Limits on short-range order in an alloy on the pyrochlore lattice

The infinite pyrochlore lattice has sites (0,0,0), (1,1,0), (1,0,1), (0,1,1), repeated with periods (2,2,0), (2,0,2) and (0,2,2), with metric R² = x² + y² + z². A fraction θ of the sites hold solute atoms (n = 1), and the rest host atoms (n = 0). Each symmetry class of pairs has a mean P = ⟨nᵢnⱼ⟩ and a Warren–Cowley parameter α = (P − θ²)/(θ − θ²).

class | R² | example | pairs per site
1 | 2 | (0,0,0) to (1,1,0) | 3
3 | 8 | (0,0,0) to (−2,2,0), no site at its midpoint | 3
4 | 10 | (0,0,0) to (−3,1,0) | 6

Bound α₄ from both sides, over all arrangements with (θ, α₁, α₃) = (1/6, 0.25, −0.2), (1/5, −0.25, 0.05), (1/2, −0.2, 0.8) or (1/5, −0.15, 0.35).

An inequality that holds in every state of a small cluster can be averaged over all the cluster's symmetry images. That makes it a linear constraint on the moments (θ, P₁, P₃, P₄) in any configuration, periodic or not. Below, a, b, c, … are the values on a cluster's sites, in order, and brackets give the classes of their pairs. Coexisting domains of periodic structures attain any weighted mean of their moments.

For (1/6, 0.25, −0.2), P = (1 + 5α)/36.
Trivially P₁ ≥ 0, so α₁ ≥ −1/5. Let I be the pure host, with moments (0, 0, 0, 0). Let II be solute atoms only at (1,−2,−1), (0,3,−1), (3,−1,0), (0,0,0), (5,1,0), (2,2,0), (−2,−1,1), (−1,2,1), (0,5,1), (1,−1,2), (2,4,2), (−1,0,3), (2,1,3), (1,0,5), with periods (4,4,4), (4,−4,4), (−4,4,4) (64-site cell, space group P1), with moments (7/32, 0, 1/96, 35/384). The mixture (5/21) I + (16/21) II attains it.
On the pair a (0,0,0), b (1,1,0) [in class 1], L₁ = ⟨b(1−a)⟩ = θ − P₁ ≥ 0.
P₁ = θ − L₁ ≤ 1/6, so α₁ ≤ 1. Let III be the pure solute, with moments (1, 1, 1, 1). The mixture (5/6) I + (1/6) III attains it.

Now fix α₁ = 0.25, so that P₁ = 1/16.
Trivially P₃ ≥ 0, so α₃ ≥ −1/5. Let IV be solute atoms only at (0,0,0), (2,2,0), (−1,3,0), (1,5,0), (1,−2,3), (−1,0,3), (2,1,3), (0,3,3), with periods (4,4,0), (4,−4,0), (2,0,6) (48-site cell, space group C2/c), with moments (1/6, 0, 0, 1/12). Let V be solute atoms only at (1,3,−2), (0,−1,−1), (1,2,−1), (0,0,0), (1,1,0), (1,0,1), (0,1,1), (1,−1,2), (0,2,2), (1,−2,3), (0,3,3), (0,4,4), with periods (4,0,0), (2,6,0), (2,0,6) (36-site cell, space group I4₁/amd), with moments (1/3, 5/27, 0, 2/27). The mixture (27/80) I + (13/40) IV + (27/80) V attains it.
On (0,0,0), (−2,2,0) [in class 3], L₂ = ⟨b(1−a)⟩ = θ − P₃ ≥ 0.
P₃ = θ − L₂ ≤ 1/6, so α₃ ≤ 1. Let VI be solute atoms only where z ≡ 0 mod 2 (4-site cell, space group Imma), with moments (1/2, 1/6, 1/2, 1/6). The mixture (65/96) I + (5/16) VI + (1/96) III attains it.

Now fix α₃ = −0.2, so that P₁ = 1/16 and P₃ = 0.
Trivially P₄ ≥ 0, so α₄ ≥ −1/5. Let VII be solute atoms only at (0,0,0), (3,2,1), (1,3,2), (2,1,3), with periods (4,0,0), (0,4,0), (0,0,4) (16-site cell, space group P4₃32), with moments (1/4, 0, 0, 0). Let VIII be solute atoms only at (2,1,−1), (1,2,−1), (0,0,0), (1,1,0), (2,2,0), (1,0,1), (0,1,1), (−1,1,2), with periods (4,4,0), (4,0,4), (0,4,4) (32-site cell, space group C2/m), with moments (1/4, 7/48, 0, 0). The mixture (1/3) I + (5/21) VII + (3/7) VIII attains it.
On the 6-site cluster a (4,0,0), b (1,1,0), c (2,2,0), d (1,0,1), e (4,1,1), f (2,0,2) [ae, bc, bd, df in class 1; bf, cd, ce, ef in a further class 2, with R² = 6; ac, af, cf in 3; ab, ad, be, de in 4], the integer N = a−b+c−d+e+f has ⟨N⟩ = 2θ and ⟨N²⟩ = 6θ + 6P₃ − 8P₄, so N(N−1) ≥ 0 gives L₃ = 2θ + 3P₃ − 4P₄ ≥ 0.
P₄ = (2θ + 3P₃ − L₃)/4 ≤ 1/12, so α₄ ≤ 2/5. Let IX be solute atoms only at (0,0,0), (1,1,0), (1,0,1), (0,1,1), with periods (4,0,0), (0,4,0), (0,0,4) (16-site cell, space group P-43m), with moments (1/4, 1/8, 0, 1/8). The mixture (1/4) I + (1/4) IV + (1/2) IX attains it. These bounds on α₄ span 50% of a lone pair's range, −1/5 to 1.

For (1/5, −0.25, 0.05), P = (1 + 4α)/25, so P₁ = 0 and P₃ = 6/125.
Trivially P₄ ≥ 0, so α₄ ≥ −1/4. Let X be solute atoms only where x − y − z ≡ 2 mod 4 (4-site cell, space group R-3m), with moments (1/4, 0, 1/4, 0). The mixture (1/5) I + (76/125) VII + (24/125) X attains it.
On a (0,−1,−1), b (3,0,−1), c (3,−1,0), d (0,0,0), e (1,1,0), f (1,0,1) [ad, bc, de, df, ef in 1; ae, af, be, cf in 2; bf, ce in 3; ab, ac, bd, cd in 4], N = a−b−c+d+e+f has ⟨N⟩ = 2θ and ⟨N²⟩ = 6θ + 10P₁ − 4P₃ − 8P₄, so N(N−1) ≥ 0 gives L₄ = 2θ + 5P₁ − 2P₃ − 4P₄ ≥ 0.
P₄ = (2θ + 5P₁ − 2P₃ − L₄)/4 ≤ 19/250, so α₄ ≤ 9/40. Let XI be solute atoms only at (0,0,0), (0,5,1), with periods (2,0,2), (0,2,2), (2,2,−4) (8-site cell, space group C2/c), with moments (1/4, 0, 1/12, 1/12). The mixture (3/5) IV + (39/125) XI + (11/125) X attains it. These bounds on α₄ span 38% of a lone pair's range, −1/4 to 1.

For (1/2, −0.2, 0.8), P = (1 + α)/4, so P₁ = 1/5 and P₃ = 9/20.
On a (0,−1,−1), b (3,0,−1), c (2,1,−1), d (1,2,−1), e (3,−1,0), f (0,0,0), g (1,1,0), k (2,2,0), l (2,−1,1), m (1,0,1), o (0,1,1), p (3,2,1), r (1,−1,2), s (2,0,2), t (3,1,2), u (0,2,2), add these lines, whose means follow the arrows:
  4(g + m) − 2(f + o) − 3(c + k + l + s) − 6(a + u) − 8(b + e + p + t) → −52θ
  2(af + bc + be + el + kp + ou + pt + st) − (cd + cg + dk + fg + fm + gk + go + lm + lr + mo + ms + rs) → 4P₁
  −(ac + al + bm + eg + gt + ku + mp + su) → −8P₃
  4(ab + ae + bt + ep + pu + tu) + 3(bs + ct + ek + lp) + 2(ad + ar + bf + cs + du + ef + kl + op + ot + ru) → 56P₄
  bk + cp + es + lt − (bg + em + gp + mt) → 0, in class 2
  co + fk + fs + lo − 2(ao + fu) → 0, in a further class 3′, with R² = 8
  ak + as + cu + lu − (cr + dl + ds + kr) → 0, in a further class 5, with R² = 14
Over 2¹⁶ states the least sum is −20, so L₅ = 5 − 13θ + P₁ − 2P₃ + 14P₄ ≥ 0.
P₄ = (13θ + 2P₃ + L₅ − 5 − P₁)/14 ≥ 11/70, so α₄ ≥ −13/35. Let XII be solute atoms only where x + y − z ≡ 0 mod 8 (8-site cell, space group R-3m), with moments (3/8, 1/4, 1/8, 0). Let XIII be solute atoms only at (2,1,−1), (0,0,0), (1,1,0), (−2,2,0), (2,2,0), (2,−1,1), (1,0,1), (0,1,1), (−1,2,1), (1,−1,2), (−1,1,2), (0,2,2), (1,3,2), (−1,0,3), (3,0,3), (0,3,3), with periods (4,4,0), (4,0,4), (0,4,4) (32-site cell, space group R32), with moments (1/2, 5/16, 3/16, 1/8). Let XIV be host atoms only where x + y − z ≡ 0 mod 8 (8-site cell, space group R-3m), with moments (5/8, 1/2, 3/8, 1/4). The mixture (3/55) XII + (9/11) VI + (4/55) XIII + (3/55) XIV only reaches −4/11.
On a (3,0,−1), b (2,1,−1), c (3,−1,0), d (4,0,0), e (1,1,0), f (2,2,0), g (2,−1,1), k (1,0,1), l (0,1,1), m (4,1,1), o (3,2,1), p (2,3,1), r (2,0,2), s (3,1,2), t (0,2,2), u (1,3,2), v (2,1,3), w (1,2,3), add:
  4(e + f + k + o + r + s) + 2(b + g + l + m + p + v) → 36θ
  3(ef + ek + fo + kr + os + rs) + 2(ab + be + bf + cg + dm + el + fp + gk + gr + kl + lt + mo + ms + op + pu + rv + sv + vw) + ac + ad + cd + tu + tw + uw → 60P₁
  −(ak + ao + ce + cs + df + dr + eu + ft + kw + ow + rt + su) − 2(bg + bm + gm + lp + lv + pv) − 4(es + fr + ko) → −36P₃
  −2(ar + as + cf + co + de + dk + ew + fw + ku + ot + ru + st) − 3(br + bs + em + ev + fg + fv + go + km + kp + lo + ls + pr) → −60P₄
  ae + af + ck + cr + do + ds + et + fu + kt + ou + rw + sw − 2(eo + er + fk + fs + ks + or) → 0, in class 2
Over 2¹⁸ states the least sum is 0, so L₆ = 3θ + 5P₁ − 3P₃ − 5P₄ ≥ 0.
P₄ = (3θ + 5P₁ − 3P₃ − L₆)/5 ≤ 23/100, so α₄ ≤ −2/25. Let XV be solute atoms only at (0,1,−3), (−1,1,−2), (0,2,−2), (1,3,−2), (0,0,0), (1,1,0), (0,4,0), (1,5,0), (0,1,1), (1,4,1), (0,−1,3), (−1,0,3), (1,2,3), (0,3,3), (1,0,5), (0,2,6), with periods (2,−2,0), (4,4,0), (2,2,8) (32-site cell, space group Cmce), with moments (1/2, 5/24, 7/24, 1/3). The mixture (7/75) X + (31/50) VI + (6/25) XV + (7/150) III attains it. These bounds on α₄ span 15% of a lone pair's range, −1 to 1. They rule out α₄ = 0.

For (1/5, −0.15, 0.35), P = (1 + 4α)/25, so P₁ = 2/125 and P₃ = 12/125.
Trivially P₄ ≥ 0, so α₄ ≥ −1/4. The mixture (29/125) I + (44/125) VII + (44/125) X + (8/125) XII attains it.
On a cluster of 18 sites, optimized weights (not listed), checked on all 2¹⁸ states, give L₇ = 3θ + 7P₁ − 3P₃ − 6P₄ ≥ 0.
P₄ = (3θ + 7P₁ − 3P₃ − L₇)/6 ≤ 53/750, so α₄ ≤ 23/120. Let XVI be solute atoms only at (2,1,−5), (1,1,−4), (3,3,−4), (0,−2,−2), (1,−1,−2), (−2,0,−2), (2,0,−2), (−1,1,−2), (3,1,−2), (0,2,−2), (1,3,−2), (0,0,0), (2,2,0), (−1,3,0), (1,5,0), (2,−1,1), (0,1,1), (3,2,1), (1,4,1), (1,−2,3), (0,−1,3), (−1,0,3), (3,0,3), (−2,1,3), (2,1,3), (1,2,3), (0,3,3), (2,−1,5), (1,0,5), (0,1,5), (−1,2,5), (3,2,5), (2,3,5), (1,4,5), (0,5,5), (0,−1,7), (3,0,7), (1,2,7), (0,0,8), (2,2,8), with periods (4,4,0), (4,−4,0), (4,0,12) (96-site cell, space group C2/c), with moments (5/12, 1/9, 1/4, 5/24). The mixture (17/125) I + (12/25) IV + (6/25) X + (18/125) XVI only reaches 3/16. These bounds on α₄ span 35% of a lone pair's range, −1/4 to 1.

The searches whose results were kept took 4 s.